The vorticity at which a superconducting ring nucleates in a non-uniform field

The linearized Ginzburg–Landau operator H = (−i∇ − A)² acts on the continuum ring 1/2 < r < 1, with ∂ψ/∂r = 0 at r = 1/2 and ∂ψ/∂r = 0 at r = 1. The field is B = 6 − 16r², in the hole too, plus a line of 2/3 flux quanta at the centre, so A_φ = (2/3)/r + 3r − 4r³. Which angular factor e^(imφ) has the lowest level E, and what is E?

Bounds, including those on the potential, are rounded outwards (lower ones down, upper ones up). Gaps come from the printed numbers.

The enclosed flux is Φ = 2/3 + 3r² − 4r⁴ quanta, and sector m has the potential (m − Φ)²/r². Since −1/3 ≤ Φ ≤ 59/48, any m < −1 or m > 2 has a higher potential everywhere than the nearer of those two, and can't be lowest. Put r = 1/2 + ½x and call the radial function f(x). For f > 0 obeying the boundary conditions, a sector's lowest level lies within the range of Hf/f (Barta). When its numerator and denominator are expanded in x^j(1 − x)^(n − j), with n the larger degree, Hf/f is a weighted mean of the ratios of their coefficients. Numerical solutions suggest separating the sectors at 1.2.

The potential alone exceeds 1.3 for m = 2.

m = 1: Hf = [−(144 + 288x + 144x²)f″ − (144 + 144x)f′ + (4 + 24x − 156x³ − 75x⁴ + 180x⁵ + 198x⁶ + 72x⁷ + 9x⁸)f]/(36 + 72x + 36x²), with f′(1) = 0 and f′(0) = 0.
  f = 5 + x² − 2x³ + x⁴, f′ = 2x − 6x² + 4x³,
  Hf/f = (−268 + 984x + 2020x² − 2204x³ − 2723x⁴ + 768x⁵ + 1227x⁶ + 534x⁷ − 192x⁸ − 144x⁹ + 63x¹⁰ + 54x¹¹ + 9x¹²)/(180 + 360x + 216x² − 72x⁴ + 36x⁶).
The ratios are −268/180 ≈ −1.49, −2232/2520 ≈ −0.89, −4844/16056 ≈ −0.30, 13156/61560 ≈ 0.21, 98041/158148 ≈ 0.62, 254504/286704 ≈ 0.89, 376399/376020 ≈ 1.00, 345224/359496 ≈ 0.96, 195709/248760 ≈ 0.79, 64024/121608 ≈ 0.53, 10096/39924 ≈ 0.25, 576/7920 ≈ 0.07, 128/720 ≈ 0.18, all below 1.2.

m = −1: Hf = [−(144 + 288x + 144x²)f″ − (144 + 144x)f′ + (676 + 312x − 432x² − 732x³ − 219x⁴ + 180x⁵ + 198x⁶ + 72x⁷ + 9x⁸)f]/(36 + 72x + 36x²).
  f = 2 + 3x² − 2x³, f′ = 6x − 6x²,
  Hf/f = (488 − 240x + 3756x² + 712x³ − 2358x⁴ − 972x⁵ + 1203x⁶ + 1122x⁷ + 252x⁸ − 180x⁹ − 117x¹⁰ − 18x¹¹)/(72 + 144x + 180x² + 144x³ − 36x⁴ − 72x⁵).
The ratios are 488/72 ≈ 6.78, 5128/936 ≈ 5.48, 28196/5580 ≈ 5.05, 104236/20124 ≈ 5.18, 270794/48636 ≈ 5.57, 493018/82332 ≈ 5.99, 623957/99108 ≈ 6.30, 543763/84420 ≈ 6.44, 321896/49644 ≈ 6.48, 126432/19116 ≈ 6.61, 30912/4320 ≈ 7.16, 3648/432 ≈ 8.44, all above 1.2.

m = 0: Hf = [−(144 + 288x + 144x²)f″ − (144 + 144x)f′ + (196 + 168x − 216x² − 444x³ − 147x⁴ + 180x⁵ + 198x⁶ + 72x⁷ + 9x⁸)f]/(36 + 72x + 36x²).
  f = 6 + 3x² − 2x³, f′ = 6x − 6x²,
  Hf/f = (312 + 144x + 1884x² + 40x³ − 1866x⁴ + 180x⁵ + 1635x⁶ + 1266x⁷ + 288x⁸ − 180x⁹ − 117x¹⁰ − 18x¹¹)/(216 + 432x + 324x² + 144x³ − 36x⁴ − 72x⁵).
The ratios are 312/216 ≈ 1.44, 3576/2808 ≈ 1.27, 20484/16524 ≈ 1.24, 74956/58140 ≈ 1.29, 186518/135900 ≈ 1.37, 320878/221436 ≈ 1.45, 383585/256356 ≈ 1.50, 320215/210564 ≈ 1.52, 189248/120060 ≈ 1.58, 80728/45180 ≈ 1.79, 23792/10080 ≈ 2.36, 3568/1008 ≈ 3.54, all above 1.2.

So the ground state has m = 1. Polynomials fitted to flatten Hf/f about the numerical energies, checked exactly, for it and for m = 0, which lies about 1.55 higher:
degree | E ≥ | E ≤ | m = 0 level ≥ | ≤ | E's gap/splitting | seconds
3 | −0.1 | 1.2 | 1.5 | 2.9 | 0.84 | 0.009
4 | 0.05 | 0.61 | 1.64 | 2.13 | 0.36 | 0.01
6 | 0.3039 | 0.3115 | 1.8545 | 1.8575 | 0.0049 | 0.02
8 | 0.30738 | 0.30770 | 1.85539 | 1.85634 | 2.1e-4 | 0.02
11 | 0.3075370 | 0.3075400 | 1.8558582 | 1.8558660 | 1.9e-6 | 0.04

The candidate sectors' lowest levels are about 6.633 (m = −1), 1.856 (m = 0), 0.308 (m = 1) and 2.374 (m = 2).

The lowest sector as B is scaled, with the flux line fixed:
factor | m | lower | upper
0.3 | 1 | 0.1446 | 0.1447
0.55 | 1 | 0.1536 | 0.1537
0.85 | 1 | 0.2365 | 0.2366
1 | 1 | 0.3075 | 0.3076
1.1 | 1 | 0.3658 | 0.3659